The Ising ferromagnet in a field on the star (3.12.12) lattice, from its Lee–Yang zeros

The infinite star (3.12.12) lattice has sites A to F in each cell (r₁,r₂). The bonds are A–B, A–C, A–F(0,−1), B–C, B–E(−1,0), C–D, D–E, D–F, E–F and their translates, where a bare letter means cell 0. Relative to all spins up, each bond of unlike spins has weight u = e^(−2βJ) = 2/5, and each down spin z = e^(−2βh) = 2/3. Bound p = lim (ln Z)/N per site.

Bounds are rounded outwards (lower ones down, upper ones up), and the table's gaps come from the printed numbers.

By Lee and Yang all zeros lie at z = e^(iθ), so p is the mean of g(x) = ½ ln(1/9 + (2/3)x) over x = 2 − 2cos θ in [0, 4], and g's derivatives alternate in sign. The cluster expansion p = Σ bₖzᵏ gives cₖ = ⟨cos kθ⟩ = −k bₖ, and then ⟨x⟩ = 2 − 2c₁, ⟨x²⟩ = 6 − 8c₁ + 2c₂, and so on.

A cell has six sites of coordination 3, nine bonds, two triangles and no four-rings. Expanding the density of down spins on Weitz's tree of self-avoiding walks gives:
b₁ = u³, so c₁ = −8/125
b₂ = (3/2)u⁴ − 2u⁶, so c₂ ≈ −0.06042
b₃ = (1/3)u³ + 2u⁵ − 8u⁷ + 6u⁹, so c₃ ≈ −0.09084
b₄ = u⁴ + u⁶ − (87/4)u⁸ + 41u¹⁰ − (43/2)u¹², so c₄ ≈ −0.07752
b₅ = 3u⁵ − 8u⁷ − 40u⁹ + 171u¹¹ − 211u¹³ + (426/5)u¹⁵, so c₅ ≈ −0.06487
b₆ = (1/2)u⁴ + (17/3)u⁶ − 43u⁸ − 9u¹⁰ + 506u¹² − 1197u¹⁴ + 1097u¹⁶ − (1081/3)u¹⁸, so c₆ ≈ −0.07565
The next cₖ are about −0.0522, −0.0412, −0.0418, −0.0194, −0.0122, −0.00980, 0.00701, 0.00890.

For k = 0, 1, …, the moments mₖ = ⟨xᵏ⟩ begin 1, 266/125, 99862/15625, then about 21.3767, 75.0831, 271.135. The means of (4 − x)xᵏ begin 234/125, 33138/15625, then about 4.18799, 10.4237, 29.1974. These means, and the rules and series below, use the unrounded cₖ.

A Gauss, Radau or Lobatto rule replaces the spectrum by a few weighted nodes with the same moments up to order K, fixing none, one or both ends of x's range as nodes. The others are the roots of a polynomial that is orthogonal under the weight which vanishes at those ends. The rule integrates a Hermite interpolant of g, whose remainder has one sign, so rules with a node at 0 give lower bounds and the others upper bounds.
K = 1: Lobatto gives (117/250) g(0) + (133/250) g(4) ≈ −0.5142 + 0.2718, so p ≥ −0.243.
   Gauss gives g(266/125), so p ≤ 0.213.
K = 2: Radau gives (297/1019) g(0) + (722/1019) g(3.003) ≈ −0.3202 + 0.2651, so p ≥ −0.056.
   Radau gives 0.6529 g(1.133) + (539/1553) g(4) ≈ −0.0468 + 0.1773, so p ≤ 0.131.
K = 3: Lobatto gives 0.1995 g(0) + 0.5303 g(1.975) + 0.2702 g(4) ≈ −0.219 + 0.094 + 0.138, so p ≥ 0.013.
   Gauss, from the roots of 171875x² − 717500x + 428358, gives 0.4851 g(0.7218) + 0.5149 g(3.453) ≈ −0.127 + 0.227, so p ≤ 0.100.
K = 4: Radau, from the roots of x² − 4.9875x + 4.9339, gives 0.14424 g(0) + 0.4306 g(1.360) + 0.4252 g(3.627) ≈ −0.1585 + 0.0038 + 0.1973, so p ≥ 0.042.
   Radau, from the roots of x² − 3.1811x + 1.3667, gives 0.3822 g(0.5121) + 0.40483 g(2.669) + 0.21294 g(4) ≈ −0.1515 + 0.1289 + 0.1088, so p ≤ 0.087.

Gaps are relative to the last row's midpoint, p ≈ 0.0725, and some odd K are skipped.
K | p ≥ | p ≤ | gap/p
5 | 0.056 | 0.080 | 33%
6 | 0.063 | 0.077 | 19%
7 | 0.0676 | 0.0746 | 9.7%
8 | 0.0697 | 0.0737 | 5.5%
10 | 0.0716 | 0.0729 | 1.8%
12 | 0.07220 | 0.07263 | 0.59%
14 | 0.07240 | 0.07255 | 0.21%
These rules and 14 exact moments took 0.3 s. Up to K = 2 the lower rules don't beat the trivial p ≥ 0. The cluster expansion begins with about 0.042667 + 0.013426 + 0.0089716 + 0.0038282 ≈ 0.06889. Over a range of z, until the bounds grow wide, K = 8 gives:
z | p ≥ | p ≤
1/10 | 0.006734 | 0.006735
1/4 | 0.018452 | 0.018454
1/2 | 0.04502 | 0.04536
2/3 | 0.0697 | 0.0737
3/4 | 0.083 | 0.094

The magnetization is M = ⟨(5/9)/(1/9 + (2/3)x)⟩. That function's derivatives have the opposite signs, so the K = 14 rules swap sides and give 0.7329 ≤ M ≤ 0.7369. Using only |cₖ| ≤ 1 beyond order 14 would leave a gap of 0.00082 in p, 5.5 times the one in the row K = 14.